Dicke model of 5 + 5 qubits

Qubits with Pauli matrices X, Y, Z form groups of N = 5 and 5, and Σₛ sums over group s. They couple to an untruncated mode through q = a + a† and yₛ = ΣₛXᵢ/√Nₛ. In units of a's quantum,
H = a†a + 0.125Σ₁Zᵢ + 0.5Σ₂Zᵢ + 0.6qy₁ + 0.6qy₂.
Enclose the ground energy E over all spin sectors, and ⟨q²⟩.

Bounds are rounded outwards (lower ones down, upper ones up), and product states' energies are rounded up. Gaps come from the printed numbers.

With |A|² = A†A, a†a = |a − a†|²/4 + q²/4 − 1/2, so the commuting coordinates x = (q, y₁, y₂) have the potential xᵀKx/4, with K = [1, 1.2, 1.2; 1.2, 0, 0; 1.2, 0, 0]. The qubits' splittings are Δ = 0.25, 1. If each group were an oscillator (Holstein–Primakoff), the squared frequencies would be the eigenvalues of diag(1, 0.25, 1)(K + diag(0, 0.25, 1)), so z³ − 2.0625z² − 0.675z + 0.3875 = 0 and z ≈ −0.537, 0.316, 2.28. A negative root means that ⟨X⟩ = 0 is unstable at large N, so there is no estimate. A product state with ⟨X⟩ = 0.996, 0.941, and each mode in its best Gaussian state, gives E ≤ −7.6554. Ritz's method on 1116 permutation-symmetric states about ⟨X⟩ = 0 gives E ≤ −7.6673, a gain of C ≈ 0.0119.

From below, subtract |A|²/4 for one operator A on each mode and each qubit, as if the ground state were a Gaussian in x.
For a: A = (a − a†) + 0.979q + 1.402y₁ + 0.933y₂. Its commutator leaves (0.979 − 1)/2 = −0.0105.
For a qubit of group 1: A = −icY + 1.671(X − y₁/√5) + (0.034q + 0.178y₁ − 0.101y₂)/√5. Its own X has the weight 1.671 + (0.178 − 1.671)/5 = 1.3724, so c = 0.25/1.3724 ≈ 0.18216 makes the commutator supply 0.125Z. In the sum over the group, Σ(X − y/√N)² = N − y² and its cross terms cancel, so the group costs 5(c² + 1.671²)/4 ≤ 3.5318.
For a qubit of group 2: A = −icY + 1.726(X − y₂/√5) + (0.2q − 0.891y₁ + 1.448y₂)/√5. Its own X has the weight 1.726 + (1.448 − 1.726)/5 = 1.6704, so c = 1/1.6704 ≈ 0.59866, and the cost is 5(c² + 1.726²)/4 ≤ 4.1719.
Let W's rows be the linear forms in x that end each A. What is left of K is
K + diag(0, 1.671², 1.726²) − WᵀW = [0.000403, −0.00041, 0.000427; −0.00041, 0.001072, 0.00008; 0.000427, 0.00008, 0.001682].
That is positive semidefinite, with the nonzero pivots 4.0e-4, 6.5e-4, 8.3e-4, so E ≥ −0.0105 − 3.5318 − 4.1719 = −7.7142.

With more digits, and with parts of W left out:
restriction | lower bound | gap/C | time
no x in the mode's A (adiabatic) | −8.156 | 41 | 10 ms
W diagonal | −8.389 | 61 | 10 ms
no q in the qubits' A | −7.723 | 4.7 | 10 ms
no y in the mode's A | −8.147 | 40 | 10 ms
no restriction | −7.7079 | 3.4 | 20 ms

Re-optimized squares give H + 0.01q² ≥ −7.4406 and H − 0.01q² ≥ −7.9985. Subtracting E ≤ −7.6673 and dividing shows 22.67 ≤ ⟨q²⟩ ≤ 33.12 in the ground state, where a's vacuum has 1.

With one thing changed, and C taken afresh in each row:
change | product state's ⟨X⟩ | its energy | oscillator estimate | E | gap/C
mode–qubit couplings × 0.25 | 0, 0 | −3.125000 | −3.158913 | [−3.158153, −3.158058] | 0.0029
× 0.5 | 0.884, 0.427 | −3.326 | unstable | [−3.434, −3.402] | 0.42
× 0.75 | 0.986, 0.826 | −4.837 | unstable | [−4.914, −4.866] | 1.7
× 1.5 | 0.999, 0.988 | −16.4041 | unstable | [−16.4318, −16.4072] | 7.9
× 2 | 1, 0.996 | −28.9082 | unstable | [−28.9315, −28.9161] | 1.9
each N × 4 | 0.996, 0.941 | −30.621 | unstable | [−30.671, −30.633] | 3.2
each N × 20 | 0.996, 0.941 | −153.108 | unstable | [−153.156, −153.119] | 3.4